Proving the ground-state spin of an octahedral d⁷ complex as the hopping varies

The cluster has seven orbitals and 11 electrons, with model parameters in eV:
- ion A: orbitals xz, yz, xy, z² and x²−y² at ε = −12, with z² and x²−y² raised by 1; U = 3, J = 0.5
- ligand L: orbitals z² and x²−y² at ε = 0; no interaction
Each atom has Σ εᵢnᵢ + U Σ nᵢ↑nᵢ↓, plus Kanamori's (U − 5J/2)nᵢnⱼ − 2J Sᵢ·Sⱼ + J(c†ᵢ↑c†ᵢ↓cⱼ↓cⱼ↑ + h.c.) for each pair of its orbitals. The hopping −t Σσ (c†ᵢσ cⱼσ + h.c.) has t = 1.02 for A(z²)–L(z²) and A(x²−y²)–L(x²−y²). Ligand orbitals are named after the d orbitals whose symmetry they share.

Let H(λ) be this Hamiltonian with every hopping multiplied by λ. E(S) is the finite model's lowest energy with 11 electrons and total spin S. Which spin is lowest at each point of 0.8 ≤ λ ≤ 1.6?

Lower bounds are rounded down, intervals where the spin is proved are rounded inwards, and those that contain a crossing outwards. Percentages come from the printed intervals.

Values on a grid prove nothing in between, but each E is a minimum of functions linear in λ, and so is concave. It therefore lies above the chord through any two lower bounds, between their points, and below the straight line ⟨H(λ)⟩ of any one trial state, whose slope is that state's hopping energy per unit λ. The lower bounds below come from verified Cholesky factorizations (the numbers of multiplets are 112 for S = 1/2 and 35 for S = 3/2; 0.05 s in all), and the lines from the lowest state at each point, rounded upwards.

λ | E(1/2) ≥ | line above E(1/2) | E(3/2) ≥ | line above E(3/2)
0.8 | −43.6176 | −42.1565 − 1.8262λ | −43.9108 | −43.1456 − 0.9563λ
1.1 | −44.2082 | −41.905 − 2.0937λ | −44.2344 | −42.9254 − 1.1899λ
1.13 | −44.2713 | −41.8809 − 2.1153λ | −44.2704 | −42.9033 − 1.2097λ
1.6 | −45.3319 | −41.5296 − 2.3763λ | −44.9010 | −42.5733 − 1.4547λ

The lines above E(1/2) from λ = 1.13 and 1.6 meet at λ ≈ 1.345977, at a height of −44.7280. The rival chord, under E(3/2), is at −44.5602 there and clears both ends too, so S = 1/2 on that whole interval. Between λ = 0.8 and 1.1, the chord under E(1/2) minus the line −43.1456 − 0.9563λ above E(3/2) goes from 0.29304 to −0.01067, which gives S = 3/2 from 0.8 up to 1.089. The points were chosen one at a time, each near the middle of a long stretch that was still open. Using every interval's chords and the lines from its two ends, they decide this much:

point added | proved | share of the range left open
0.8 and 1.6 | S = 3/2 on (0.8, 1.046); S = 1/2 on (1.222, 1.6) | 22%
1.1 | S = 3/2 on (0.8, 1.124); S = 1/2 on (1.135, 1.6) | 1.4%
1.13 | S = 3/2 on (0.8, 1.12883); S = 1/2 on (1.12914, 1.6) | 0.039%

The quartet and the doublet cross somewhere in 1.12883 ≤ λ ≤ 1.12914. At λ = 1.13 their lines' slopes are −1.2097 and −2.1153, so raising λ favours the doublet.